Two nucleons and two Λ hyperons: energy bounds and binding

Point particles move in the three-dimensional continuum at zero total momentum, with H = Σkᵢpᵢ² + Σv(rᵢⱼ), p = −i∇, k = ħ²/2m = 20.74 (N) and 17.45 (Λ), and the model potentials
v(NN) = 145 exp(−(r/0.82)²) − 80.3 exp(−(r/1.6)²),
v(NΛ) = −21.2 exp(−(r/1.3)²),
v(ΛΛ) = 100 exp(−(r/0.7)²) − 23.4 exp(−(r/1.4)²).
Energies are in MeV and lengths in fm. States are symmetric in like particles' positions. N is a nucleon with a spin-averaged force. Bound the bottom E of the spectrum for NNΛ, NΛΛ and NNΛΛ, numbering particles as written, and decide what binds.

Bounds are rounded outwards (lower ones down, upper ones up), with the levels in sums and a split-off particle's shares rounded down.

Pairs. NN has its level in [−0.31438, −0.31437]; NΛ is unbound, at 35% of the critical strength; ΛΛ is unbound, at 20% of the critical strength.

Hall–Post bounds. The kinetic energy is T = Σkᵢpᵢ², with k = ħ²/2m. If T ≥ Σaᵢⱼpᵢⱼ², with each pᵢⱼ conjugate to rᵢⱼ, then H is at least a sum of two-body operators hᵢⱼ = aᵢⱼp² + vᵢⱼ, and E is at least the sum of their lowest levels. With ordinary relative momenta, the naive shares aᵢⱼ = (kᵢ + kⱼ)/3 drop each pair's overall motion, and the improved ones, (kᵢ + kⱼ)(mᵢ + mⱼ)/Σm, drop nothing. The optimized split lets spectators in: for a tetrahedron with squared edges Dᵢⱼ, pᵢⱼ contains (Dⱼₗ − Dᵢₗ)/2Dᵢⱼ of each pₗ. Matching T whenever pᵢ = −pⱼ and the rest vanish fixes the shares, and D is tuned, then rounded to whole numbers; at the exact optimum the bound levels have equal D⟨p²⟩. The k's, the shares and their equations are exact rationals, shown rounded but used unrounded; lists go by pair type (12, 13, …). One can instead split off one particle. Its motion relative to the rest has the kinetic coefficient k + 1/Σ(1/kᵢ), and that momentum is conjugate to all its distances. So its attractive pairs can share the coefficient, any others are dropped, and their levels add to the rest's energy.

NNΛ. Splitting off Λ frees 17.45 + 10.37 = 27.82, enough for a = 13.9 in each NΛ pair, and then nothing binds it. So E is exactly that of NN.

NΛΛ. Splitting off N frees 20.74 + 8.725 = 29.465, enough for a = 14.7 in each NΛ pair, and then nothing binds it. So E is exactly that of ΛΛ.

NNΛΛ. Here k = (20.74, 20.74, 17.45, 17.45), and the pair types are 12, 13 = 14 = 23 = 24 and 34. Naive shares (13.83, 12.73, 11.63) give E ≥ −7.9377 + 4 × (−0.0138) + 0 = −7.9929; improved ones (18.95, 19.095, 18.95) give −5.4170 + 4 × 0 + 0 = −5.4170. Edges D₁₂ = 8, D₁₃ = 59 and D₃₄ = 86 give p₁₂ = (p₁ − p₂)/2, p₁₃ = (p₁ − p₃)/2 + (51/118)p₂ + (27/118)p₄ and p₃₄ = (p₃ − p₄)/2. Matching needs
a₁₂ + 0.0184 a₁₃ ≈ 41.48
(1/4) a₁₂ + 1.9839 a₁₃ + (1/4) a₃₄ ≈ 38.19
2.1247 a₁₃ + a₃₄ ≈ 34.9
so T ≈ 41.24 p₁₂² + 13.19 (p₁₃² + p₁₄² + p₂₃² + p₂₄²) + 6.884 p₃₄² and E ≥ −0.3337 + 4 × (−0.0010) − 0.0003 = −0.3380 (0.7 s), with D⟨p²⟩ ≈ (0.648, 0.684, 0.557). Splitting off Λ frees about 17.45 + 6.505 = 23.955, enough for a = 9.89 in each NΛ pair and a = 4.16 in its ΛΛ pair, so E ≥ −0.3144 + 2 × (−0.4773) − 0.3653 = −1.6343.

Upper bounds from sums of K Gaussians exp(−Σcᵢⱼrᵢⱼ²), symmetrized as needed:
system | K | E ≤ | time
NNΛΛ | 16 | −0.31396 | 0.9 s
NNΛΛ | 40 | −0.31402 | 3.6 s
Bases with ⟨H⟩ ≥ 0 are left out. Temple's inequality needs a proved bound β on the next level that lies above these, and none was found for NNΛΛ.

Results. NNΛ is provably unbound. NΛΛ is provably unbound. NNΛΛ has −0.3380 ≤ E ≤ −0.31437 (from separated fragments); whether it lies below NNΛ + Λ (at least −0.31438) is undecided, but any margin is at most 0.024.